Temple and Schur bounds for Fe₃Mo as a sulfide-bridged cubane

Site 1 is Mo³⁺ (s = 3/2); sites 2, 4 are Fe²⁺ (s = 2); site 3 is Fe³⁺ (s = 5/2). H = Σ J Sᵢ·Sⱼ over 6 bonds (model values, cm⁻¹):
J = 300 on 1–3
J = 150 on 2–4
J = 100 on 1–4, 2–3, 3–4
J = 70 on 1–2
Bound E(S), the lowest energy of total spin S, and find the ground state's spin.

Bounds are rounded outwards (lower ones down, upper ones up), and the squared elements w and the terms of Schur's sum are rounded up. Errors and differences come from the printed numbers.

With S(…) summing spins, H is H₀ = 300 S₁·S₃ + 150 S₂·S₄ + 100 S(1,3)·S(2,4) plus V = −30 S₁·S₂. If S(1,3) and S(2,4) have spins a and b, H₀ has Kambe's levels ε = 100 a(a+1) + 25 b(b+1) + 50 S(S+1) − 2775. Also −30 S₁·S₂ ≥ −30×(3/2)×2 = −90.

By Weyl, a sector's nth level is at least its nth ε − 90; ρ is this bound for n = 2. Its first Kambe state has ⟨H⟩ = η ≥ E, where each bond of V adds J × projection factors × the dot product of the groups it joins. V's squared elements w to other states follow from 6j symbols, and only nonzero ones are listed. Temple gives E ≥ η − Σw/(ρ − η) if η < ρ. The Schur complement gives E ≥ L if L < ρ and Σ w/(ε − 90 − L) ≤ η − L.

S = 0, 4 multiplets: (a, b) = (1, 1) at ε = −2525, (2, 2) at −2025, (3, 3) at −1275, (4, 4) at −275.
  η = −2525 − 30×(−3/4)×(1/2)×(−2) = −2547.5, and ρ = −2115.
  To (2, 2) at −2025: w = 30²×441/80 < 4962
  Temple: E ≥ −2547.5 − 4962/432.5 ≥ −2558.98.
  Schur: L = −2558.69 works, as 4962/443.69 ≤ 11.184 ≤ 11.19.

S = 1, 11 multiplets: (a, b) = (1, 0) at ε = −2475, (1, 1) at −2425, (1, 2) at −2325, (2, 1) at −2025, …
  η = −2475 + 0 = −2475, and ρ = −2515.
  To (1, 1) at −2425: w = 30²×9/4 = 2025
  To (2, 1) at −2025: w = 30²×21/4 = 4725
  Temple fails, as η ≥ ρ.
  Schur: L = −2547.76 works, as 2025/32.76 + 4725/432.76 ≤ 61.814 + 10.919 = 72.733 ≤ 72.76.

Diagonalization certifies −2556.7427 ≤ E(0) ≤ −2556.7426. Errors from that upper end, relative to η − E ≈ −2547.5 + 2556.7426 = 9.2426, with Schur and Ritz keeping the lowest Kambe states exactly:
  Weyl: ≥ −2615 (630%)
  Temple: ≥ −2558.98 (24%)
  1 state: ≥ −2558.69 (21%), ≤ −2547.5 (100%)
  2 states: ≥ −2556.7477 (0.055%), ≤ −2556.701 (0.45%)
  3 states: ≥ −2556.7428 (<0.01%), ≤ −2556.7426 (<0.01%)
Second-order perturbation theory, −2547.5 − 4962/500 ≈ −2557.42, is too low by 7.3% of η − E.

For other spins Weyl gives E(2) ≥ −2315 from (1, 1), E(3) ≥ −1915 from (1, 2), E(4) ≥ −1365 from (1, 3), and no less for the rest. So S = 0 is lowest, by between −2547.76 + 2556.7426 = 8.9826 and −2475 + 2556.7427 = 81.7427 cm⁻¹.